Relaxation rate of a birth–death process with self-repressed production

A count n = 0, 1, 2, … rises by one at rate b(n) = 0.5n(n − 1) + 40/(n + 1) (pairwise autocatalysis + self-repressed production) and falls by one at rate d(n) = 2n(n − 1) + 20n/(n² + 25) (pairwise competition + substrate-inhibited removal). Bound the generator's gap Δ, with no cut-off on n.

Bounds are rounded outwards (lower ones down, upper ones up), and the constant B in Hardy's inequality is rounded up. Percentages come from the printed bounds.

For any observable f, the differences f(n+1) − f(n) decay under a tridiagonal matrix whose row n is −d(n), a(n) = b(n) + d(n+1), −b(n+1). Constants drop out, so its lowest level is Δ. A positive trial vector with successive ratios v(n) gives Chen's Barta-type bound Δ ≥ inf κ(n), κ = a(n) − d(n)/v(n−1) − b(n+1)v(n).
With v = 1, κ = (3n⁷ + 15n⁶ + 177n⁵ + 641n⁴ + 2706n³ + 8590n² + 7360n + 27000)/[(n + 2)(n + 1)(n² + 25)(n² + 2n + 26)], and runs 270/13, 10.28, 9.719, 11.19, 13.38, 15.92, …. Its least value is at n = 2, so Δ ≥ 9.71.

From π(n+1)/π(n) = b(n)/d(n+1), the equilibrium π runs 0.0017, 0.088, 0.325, 0.339, 0.170, 0.057, 0.015, 0.0037, …, with median 3. Hardy's inequality gives Δ ≥ 1/(4B), where B is the largest product of a tail's probability and the resistance Σ1/(πb) between it and the median. From the unrounded π, the largest on each side are 0.415 × 0.214 for n ≤ 2 and 0.246 × 0.227 for n ≥ 4. So Δ ≥ 1/(4 × 0.0889) ≥ 2.81.

To force κ ≥ x, take p(n) = b(n+1)v(n) from the pivots p(n) = a(n) − x − b(n)d(n)/p(n−1). Long values of b, d and a are shown to five digits, but used unrounded:
n | b | d | a | p at x = 11.1, rounded down | at 11.3, up
0 | 40 | 0 | 530/13 | 29.6 | 29.5
1 | 20 | 10/13 | 736/29 | 13.7 | 13.6
2 | 43/3 | 156/29 | 1433/51 | 11.3 | 11.2
3 | 13 | 234/17 | 1597/41 | 12 | 11.7
4 | 14 | 1064/41 | 56 | 14.6 | 13.7
5 | 50/3 | 42 | 78.634 | 19.5 | 16.3
6 | 145/7 | 3780/61 | 106.61 | 29.6 | 16.6
7 | 26 | 3178/37 | 12442/89 | – | −6.03
As p(6) ≥ b(7), continue with v = 1. Then κ(7 + j) − 11.1 ≥ (30j⁷ + 1509j⁶ + 33723j⁵ + 431201j⁴ + 3384131j³ + 16191100j² + 43281638j + 49133008)/[10(j + 8)(j + 9)(j² + 16j + 89)(j² + 14j + 74)] ≥ 0, so Δ ≥ 11.1. The pivot −6.03 shows that a finite block has a level at or below 11.3, so Δ ≤ 11.3.

The same two tests, with x optimized:
pivots kept | tail v | Δ ≥ | Δ ≤ | width over the best upper bound | seconds
2 | 1 | 9.71 | 24.5 | 132% | 0.4
4 | 1 | 10.43 | 13.9 | 31% | 0.4
6 | 1 | 11.10 | 11.58 | 4.3% | 0.4
7 | 1 | 11.182 | 11.33 | 1.3% | 0.4
9 | 1 | 11.2103 | 11.2210 | 0.095% | 0.3
11 | 1 | 11.2121 | 11.2129 | 0.0071% | 0.4
13 | 1 | 11.2122 | 11.2124 | 0.0018% | 0.4

So 11.2122 ≤ Δ ≤ 11.2124, a width of 0.0018% of the upper bound. Hardy reaches 25% of that bound, and v = 1 reaches 87%. The test function n has ⟨b⟩/Var n ≈ 14.66/1.289, about 1.01 times that bound (uncertified).